Order of two Bloch levels at A in a tetragonal lattice with space group P4/nmm

A particle in the infinite continuum has H = −∇² + V, with

V = 0.2 C₁ − 0.1 C₂ − 0.4 C₃
C₁ = cos z
C₂ = sin x sin z + sin y sin z
C₃ = sin x sin y cos z

The coordinates are the phases bᵢ·r of the cell's reciprocal basis, so ∇² = ∂x² + ∂y² + 1.5∂z², with energies in units of ħ²b₁²/2m. Reciprocal vectors G = (h, j, l) have integer entries, and |G|² = h² + j² + 1.5l².

At Bloch vector k = (1/2, 1/2, 1/2), sector A is even under (x, y, z) → (y, x, z) and (x + π, y + π, −z), and odd under (−y + π, −x + π, z). Sector B is even under (−x + π, y, z) and (y + π, −x, −z). Bound their lowest levels, E_A and E_B, and Δ = E_B − E_A.

Bounds and percentage ranges are rounded outwards (lower limits down, upper ones up). Percentages, and bounds on Δ for this V, come from the printed numbers.

Term by term V ≥ −(0.2×1 + 0.1×2 + 0.4×1) = −0.8, and subdividing the cell proves V ≥ v = −0.601.

Sector A has symmetrized waves of kinetic energy 0.875, 2.875, 2.875, …, of which twelve are needed.

function | kinetic energy t | mean square
f₁ = cos(x/2 + y/2) sin(z/2) | 0.875 | 1/4
f₂ = sin(3x/2 + y/2) cos(z/2) + sin(x/2 + 3y/2) cos(z/2) | 2.875 | 1/2
f₃ = cos(3x/2 − y/2) sin(z/2) + cos(x/2 − 3y/2) sin(z/2) | 2.875 | 1/2
f₄ = cos(x/2 + y/2) sin(3z/2) | 3.875 | 1/4
f₅ = cos(3x/2 + 3y/2) sin(z/2) | 4.875 | 1/4
f₆ = sin(3x/2 + y/2) cos(3z/2) + sin(x/2 + 3y/2) cos(3z/2) | 5.875 | 1/2
f₇ = cos(3x/2 − y/2) sin(3z/2) + cos(x/2 − 3y/2) sin(3z/2) | 5.875 | 1/2
f₈ = cos(3x/2 + 3y/2) sin(3z/2) | 7.875 | 1/4
f₉ = cos(x/2 + y/2) sin(5z/2) | 9.875 | 1/4
f₁₀ = sin(3x/2 + y/2) cos(5z/2) + sin(x/2 + 3y/2) cos(5z/2) | 11.875 | 1/2
f₁₁ = cos(3x/2 − y/2) sin(5z/2) + cos(x/2 − 3y/2) sin(5z/2) | 11.875 | 1/2
f₁₂ = cos(3x/2 + 3y/2) sin(5z/2) | 13.875 | 1/4

C₁f₁ = −(1/2) f₁ + (1/2) f₄
C₂f₁ = (1/4) f₂ − (1/4) f₆
C₃f₁ = (1/8) f₁ − (1/8) f₃ − (1/8) f₄ + (1/8) f₅ + (1/8) f₇ − (1/8) f₈
Vf₁ = −0.15 f₁ − 0.025 f₂ + 0.05 f₃ + 0.15 f₄ − 0.05 f₅ + 0.025 f₆ − 0.05 f₇ + 0.05 f₈
C₁f₄ = (1/2) f₁ + (1/2) f₉
C₂f₄ = (1/4) f₂ − (1/4) f₁₀
C₃f₄ = −(1/8) f₁ + (1/8) f₃ − (1/8) f₅ − (1/8) f₉ + (1/8) f₁₁ − (1/8) f₁₂
Vf₄ = 0.15 f₁ − 0.025 f₂ − 0.05 f₃ + 0.05 f₅ + 0.15 f₉ + 0.025 f₁₀ − 0.05 f₁₁ + 0.05 f₁₂

So f₁ has energy θ = 0.875 − 0.15 = 0.725, and squared couplings (after normalization) w₂ = 0.025²×2 = 0.00125, w₃ = 0.05²×2 = 0.005, w₄ = 0.15² = 0.0225, w₅ = 0.05² = 0.0025, w₆ = 0.025²×2 = 0.00125, w₇ = 0.05²×2 = 0.005 and w₈ = 0.05² = 0.0025. Orthogonal to f₁ and f₄, H ≥ t + v ≥ 2.875 − 0.601 = 2.274. So E = 0.7111 is a lower bound if the Schur complement of H − E on f₁ and f₄ is nonnegative. Each other function lowers that by at most the product of its couplings over t + v − E, which leaves 1/4 × [[a, b], [b, c]], with
a = 0.0139 − 0.00625/1.5629 − 0.0025/3.5629 − 0.00625/4.5629 − 0.0025/6.5629 ≥ 0.00744
c = 3.1639 − 0.00625/1.5629 − 0.0025/3.5629 − 0.0225/8.5629 − 0.00625/10.5629 − 0.0025/12.5629 ≥ 3.15578
|b| = |0.15 + 0.00375/1.5629 + 0.0025/3.5629| ≤ 0.15311
As a > 0 and ac ≥ b², E_A ≥ 0.7111. From above, f₁ + u f₄ has energy (0.725 + 0.3 u + 3.875 u²)/(1 + u²), and u = −0.048 gives E_A ≤ 0.7179.

Sector B starts at t = 0.875, 2.875, 2.875, …, of which twelve are needed.

function | t | mean square
g₁ = cos(x/2 + y/2) cos(z/2) + sin(x/2 − y/2) cos(z/2) | 0.875 | 1/2
g₂ = [sin(3x/2 + y/2) − cos(3x/2 − y/2) + sin(x/2 + 3y/2) + cos(x/2 − 3y/2)] sin(z/2) | 2.875 | 1
g₃ = [sin(3x/2 + y/2) − cos(3x/2 − y/2) − sin(x/2 + 3y/2) − cos(x/2 − 3y/2)] cos(z/2) | 2.875 | 1
g₄ = cos(x/2 + y/2) cos(3z/2) + sin(x/2 − y/2) cos(3z/2) | 3.875 | 1/2
g₅ = cos(3x/2 + 3y/2) cos(z/2) − sin(3x/2 − 3y/2) cos(z/2) | 4.875 | 1/2
g₆ = [sin(3x/2 + y/2) − cos(3x/2 − y/2) + sin(x/2 + 3y/2) + cos(x/2 − 3y/2)] sin(3z/2) | 5.875 | 1
g₇ = [sin(3x/2 + y/2) − cos(3x/2 − y/2) − sin(x/2 + 3y/2) − cos(x/2 − 3y/2)] cos(3z/2) | 5.875 | 1
g₈ = cos(3x/2 + 3y/2) cos(3z/2) − sin(3x/2 − 3y/2) cos(3z/2) | 7.875 | 1/2
g₉ = cos(x/2 + y/2) cos(5z/2) + sin(x/2 − y/2) cos(5z/2) | 9.875 | 1/2
g₁₀ = [sin(3x/2 + y/2) − cos(3x/2 − y/2) + sin(x/2 + 3y/2) + cos(x/2 − 3y/2)] sin(5z/2) | 11.875 | 1
g₁₁ = [sin(3x/2 + y/2) − cos(3x/2 − y/2) − sin(x/2 + 3y/2) − cos(x/2 − 3y/2)] cos(5z/2) | 11.875 | 1
g₁₂ = cos(3x/2 + 3y/2) cos(5z/2) − sin(3x/2 − 3y/2) cos(5z/2) | 13.875 | 1/2

C₁g₁ = (1/2) g₁ + (1/2) g₄
C₂g₁ = (1/4) g₂ + (1/4) g₆
C₃g₁ = −(1/8) g₁ − (1/8) g₃ − (1/8) g₄ − (1/8) g₅ − (1/8) g₇ − (1/8) g₈
Vg₁ = 0.15 g₁ − 0.025 g₂ + 0.05 g₃ + 0.15 g₄ + 0.05 g₅ − 0.025 g₆ + 0.05 g₇ + 0.05 g₈
C₁g₄ = (1/2) g₁ + (1/2) g₉
C₂g₄ = −(1/4) g₂ + (1/4) g₁₀
C₃g₄ = −(1/8) g₁ − (1/8) g₃ − (1/8) g₅ − (1/8) g₉ − (1/8) g₁₁ − (1/8) g₁₂
Vg₄ = 0.15 g₁ + 0.025 g₂ + 0.05 g₃ + 0.05 g₅ + 0.15 g₉ − 0.025 g₁₀ + 0.05 g₁₁ + 0.05 g₁₂

Here θ = 0.875 + 0.15 = 1.025, and w₂ = 0.025²×2 = 0.00125, w₃ = 0.05²×2 = 0.005, w₄ = 0.15² = 0.0225, w₅ = 0.05² = 0.0025, w₆ = 0.025²×2 = 0.00125, w₇ = 0.05²×2 = 0.005 and w₈ = 0.05² = 0.0025. Keeping g₁ and g₄, with E = 1.0099 below 2.875 − 0.601:
a = 0.0151 − 0.00625/1.2641 − 0.0025/3.2641 − 0.00625/4.2641 − 0.0025/6.2641 ≥ 0.00752
c = 2.8651 − 0.00625/1.2641 − 0.0025/3.2641 − 0.0225/8.2641 − 0.00625/10.2641 − 0.0025/12.2641 ≥ 2.85585
|b| = |0.15 − 0.00375/1.2641 − 0.0025/3.2641| ≤ 0.14627
As a > 0 and ac ≥ b², E_B ≥ 1.0099. From above, g₁ + u g₄ has energy (1.025 + 0.3 u + 3.875 u²)/(1 + u²), and u = −0.052 gives E_B ≤ 1.0172.

So far 0.292 ≤ Δ ≤ 0.3061, which already puts A lower. Now let P project on a sector's n functions of least kinetic energy, listed above or not. Ritz's upper bound ignores the rest. Schur's lower bound keeps the couplings to them, but lowers V to −0.601 among them. Aronszajn's lowers W = V + 0.601 ≥ 0 to WP(PWP)⁻¹PW, and also bounds the second level, which Temple's inequality needs.

sector | n | Ritz (upper) | Schur | Aronszajn | Temple | (upper − best lower)/splitting | time
A | 1 | 0.725 | 0.709 | 0.710 | 0.699 | 5.0% | 4 ms
A | 3 | 0.722 | 0.710 | 0.710 | 0.704 | 4.0% | 4 ms
A | 7 | 0.71264 | 0.71221 | 0.71221 | 0.71122 | 0.14% | 4 ms
A | 19 | 0.7122485 | 0.7122471 | 0.7122472 | 0.7122405 | 0.00043% | 5 ms
B | 1 | 1.025 | 1.007 | 1.007 | 0.992 | 6.0% | 4 ms
B | 3 | 1.022 | 1.009 | 1.009 | 1.003 | 4.3% | 2 ms
B | 7 | 1.01239 | 1.01200 | 1.01200 | 1.01103 | 0.13% | 4 ms
B | 19 | 1.0120377 | 1.0120364 | 1.0120364 | 1.0120287 | 0.00043% | 5 ms

Hence 0.2997879 ≤ Δ ≤ 0.2997905, and A is lower. Among all the levels at this k (uncertified), E_A is shared by bands 1 and 2 and E_B is shared by bands 7 and 8.

First-order perturbation theory gives Δ = 0.3. Second order gives 0.725 − 0.00625/2 − 0.0225/3 − 0.0025/4 − 0.00625/5 − 0.0025/7 ≈ 0.712143 for A, which is provably too low, by about 0.035% of |Δ|. For B it gives 1.025 − 0.00625/2 − 0.0225/3 − 0.0025/4 − 0.00625/5 − 0.0025/7 ≈ 1.012143, which is provably too high, by 0.035% to 0.036% of |Δ|.

With λV in place of V, second order predicts Δ ≈ 0.3 λ.

λ | predicted | certified Δ
−1 | −0.300 | [−0.300, −0.299]
0.25 | 0.0750 | [0.0749, 0.0750]
0.5 | 0.150 | [0.149, 0.150]
1 | 0.300 | [0.299, 0.300]
2 | 0.600 | [0.598, 0.599]
4 | 1.20 | [1.18, 1.19]